The ground-state spin of Fe₈ as a sulfide-bridged trigonal prism with both ends capped

Sites 1, 8 are Fe³⁺ (s = 5/2); sites 2…7 are Fe²⁺ (s = 2). H = Σ J Sᵢ·Sⱼ over 15 bonds (model values, cm⁻¹):
J = 150 on 2–5, 3–6, 4–7
J = 100 on 1–2, 1–3, 1–4, 2–3, 2–4, 3–4, 5–6, 5–7, 5–8, 6–7, 6–8, 7–8
Without diagonalizing, which total spin from 0 to 17 has the least energy E(S)? M is the total Sᶻ.

Bounds are rounded outwards (lower ones down, upper ones up) unless marked “about”. Differences and the percentage come from the printed bounds.

Lieb–Mattis fails on the loop 1–2–3–1, with its 3 antiferromagnetic bonds. A best collinear state turns 3, 4, 5, 8 down and frustrates 1–2, 3–4, 5–8, 6–7, for an energy −7200 + 2×1800 = −3600 and |M| = 0.

S(A) sums the spins on the sites A, and a ⊗ b → c gives the sizes of two spins and of their sum. In a coupled state Sᵢ acts as gᵢS(A) (projection theorem), with g = 1 at first. Joining A to B adds the energy K times the product S(A)·S(B), where K = Σ J gᵢgⱼ over the bonds between them:
  Align S(1,6) to 9/2: g = 4/9 for s = 2 and 5/9 for s = 5/2.
  Align S(2,7) to 4: g = 1/2.
  Align S(3,8) to 9/2: g = 4/9 for s = 2 and 5/9 for s = 5/2.
  Align S(4,5) to 4: g = 1/2.
  S(2,7) with S(4,5), 4 ⊗ 4 → 0: product (0 − 20 − 20)/2 = −20, K = 2×100×(1/2)×(1/2) + 2×150×(1/2)×(1/2) = 125, energy −2500.
  S(1,6) with S(3,8), 9/2 ⊗ 9/2 → 0: product (0 − 24.75 − 24.75)/2 = −24.75, K = 2×100×(4/9)×(5/9) + 150×(4/9)×(4/9) = 6400/81, energy −17600/9.
So min E ≤ −2500 − 17600/9 = −40100/9, with S = 0. A matrix-product state certifies E(0) ≤ −4664.6. Any sector with a lower bound above that is out.

Split H − 250M into solvable pieces, whose minima add up to a lower bound. M′ is a piece's own M:
  150 S₂·S₅ is least at 2 ⊗ 2 → 0: 150×(−6) = −900; likewise S₃·S₆ and S₄·S₇
  50 S(1,2,3,4)² − 250M′ is least at spin 3/2: 50×3.75 − 250×(3/2) = −187.5; likewise S(5,6,7,8)²
The pieces' fields total 250 on every site. Subtract the squares' s(s+1) terms, 2675. The sum is −3×900 − 2×187.5 − 2675 = −5750, so at M = S, E(S) ≥ −5750 + 250S. That reaches −4664.6 at S ≈ 4.34, and excludes S ≥ 5.

A moment bound minimizes ⟨H⟩ requiring only ⟨O†O⟩ ≥ 0 for spin polynomials O of a given degree (at degree 3, scalars and vectors on connected sites), and that S² acts as S(S+1) in the moments used. Optimality adds two facts about a sector's lowest state: ⟨[H, Sᵢ·Sⱼ×Sₖ]⟩ = 0, and ⟨[O, [H, O]]⟩ ≥ 0 for O = Σ c Sᵢ·Sⱼ. Certified bounds on E(S) (costs are for S = 0), with a dash where one wasn't run:
S | multiplets | degree 1 (6 moments, <0.1 s) ≥ | degree 2 (59, <0.1 s) ≥ | + optimality (59, <0.1 s) ≥ | + degree 3 (305, 0.8 s) ≥ | trial ≤
0 | 1325 | −5375.1 | −4738.2 | −4729.3 | −4678.6 | −4664.6
1 | 3785 | −5325.1 | −4689.6 | −4682.1 | −4634.7 | −4616.0
2 | 5720 | −5225.1 | −4592.5 | – | – | –
3 | 6910 | −5075.1 | −4446.2 | – | – | –
4 | 7285 | −4875.1 | −4248.4 | – | – | –
The spins not listed are already excluded.

Degree 1 removes none; degree 2 removes S = 2, 3 and 4; optimality removes none; degree 3 removes S = 1. E(0) is enclosed to 14 cm⁻¹ (0.30% of 4664.6). So the ground state has S = 0, as the collinear state suggests. The lowest level of another spin lies between −4634.7 + 4664.6 = 29.9 and −4616 + 4678.6 = 62.6 cm⁻¹ higher. In H − hM, no higher spin crosses before h = 29.9 cm⁻¹, about 32 T at g = 2 (0.9337 cm⁻¹ per tesla).

Uncertified, symmetrized ⟨Sᵢ·Sⱼ⟩ at S = 0 in the last relaxation (trial state in brackets), for one bond of each symmetry class: −2.83 (−2.79) on 1–2, −1.02 (−1.03) on 2–3, −5.27 (−5.28) on 2–5.